Barta's bound for the XXZ model on an 11-site fragment of the kagome lattice

For 11 spins 1/2, H = Σ (−SᵢˣSⱼˣ − SᵢʸSⱼʸ + 0.5 SᵢᶻSⱼᶻ) over 14 bonds: 1–2, 2–3, 2–5, 3–4, 3–5, 5–7, 5–8, 6–7, 6–10, 7–8, 7–10, 8–9, 8–11, 9–11. Bound the lowest energy E with total Sᶻ = 1/2, and the step from E to the lowest energy with Sᶻ = 3/2.

Bounds are rounded outwards (lower ones down, upper ones up) unless marked “about”, and the stars' minima are rounded down. Errors and the step's range come from the printed bounds.

Every exchange element is −1/2, though the graph has odd loops, so E ≥ min Hψ/ψ for any ψ > 0 on the 462 configurations with 5 spins down. If a counts antiparallel bonds, ψ = 1 has Hψ/ψ = 1.75 − 0.75a. As a is at most 10 and averages 14×2×5×6/(11×10) = 84/11, −5.75 ≤ E ≤ −3.977.

Take ψ = tᵃ with t = 1.19. Exchanging an antiparallel bond's spins adds −½t^(the change in a) to the diagonal energy. The worst configuration at each a:
a | configurations | down spins of the worst | Hψ/ψ
10 | 66 | {2,3,6,7,9} | −0.75 − ½(6 + 2t⁻¹ + 2t⁻²) ≥ −5.297
9 | 92 | {2,5,6,7,9} | −0.5 − ½(t + 7 + t⁻²) ≥ −4.949
8 | 104 | {1,4,5,7,8} | −0.25 − ½(4t² + 2t + 2) ≥ −5.273
7 | 90 | {1,5,6,7,8} | −½(t³ + 3t² + t + 2) ≥ −4.562
6 | 49 | {1,2,5,7,8} | 0.25 − ½(t³ + 5t²) ≥ −4.133
5 | 42 | {1,6,9,10,11} | 0.5 − ½(5t²) ≥ −3.041
4 | 18 | {1,4,6,7,10} | 0.75 − ½(2t⁴ + 2t²) ≥ −2.672
2 | 1 | {1…5} | 1.25 − ½(2t⁴) ≥ −0.756
So E ≥ −5.297. Raising t worsens the row a = 8, and lowering it a = 10. Numerically, those values of a hold 20% and 55% of the true state's weight.

For comparison, a star of d bonds with Sᶻ = m has its lowest level at −Δ/4 − ½√((d+1)²/4 + (Δ² − 1)m²) if |m| ≤ (d − 1)/2, where Δ = 0.5 is the zz coupling. Its polarized states, at Δd/4, lie higher. H is half the sum of the stars of 1, 2, 3 and 4 bonds around every site, with the minima −0.125 − 2/4, −0.125 − ½√(1.5² − 0.75×0.5²), −0.125 − 4/4 and −0.125 − ½√(2.5² − 0.75×0.5²), so E ≥ ½(−2×0.625 − 4×0.844 − 2×1.125 − 3×1.357) = −5.4735.

The eigenvector certifies −4.75522 ≤ E ≤ −4.75521. Barta's and Rayleigh's bounds, each optimized, with parameters counted after symmetry and errors relative to that upper end:
  tᵃ (1 parameter): −5.291 (11%) and −4.607 (3.1%)
  a factor per bond and site (11 parameters): −4.954 (4.2%) and −4.728 (0.57%)
  + pairs at distance 2 (15 parameters): −4.827 (1.5%) and −4.7457 (0.20%)
  + all pairs (16 parameters): −4.819 (1.3%) and −4.7541 (0.023%)
Rayleigh's best t is about 1.425, and at its unrounded value Barta's bound is about −6.7.

With 4 spins down, such functions give [−4.463, −4.3913]. So by them alone the step lies between −4.463 + 4.7541 = 0.2911 and −4.3913 + 4.819 = 0.4277. That sector's eigenvector certifies [−4.39264, −4.39263], and the two eigenvectors narrow the difference to [0.36257, 0.36259].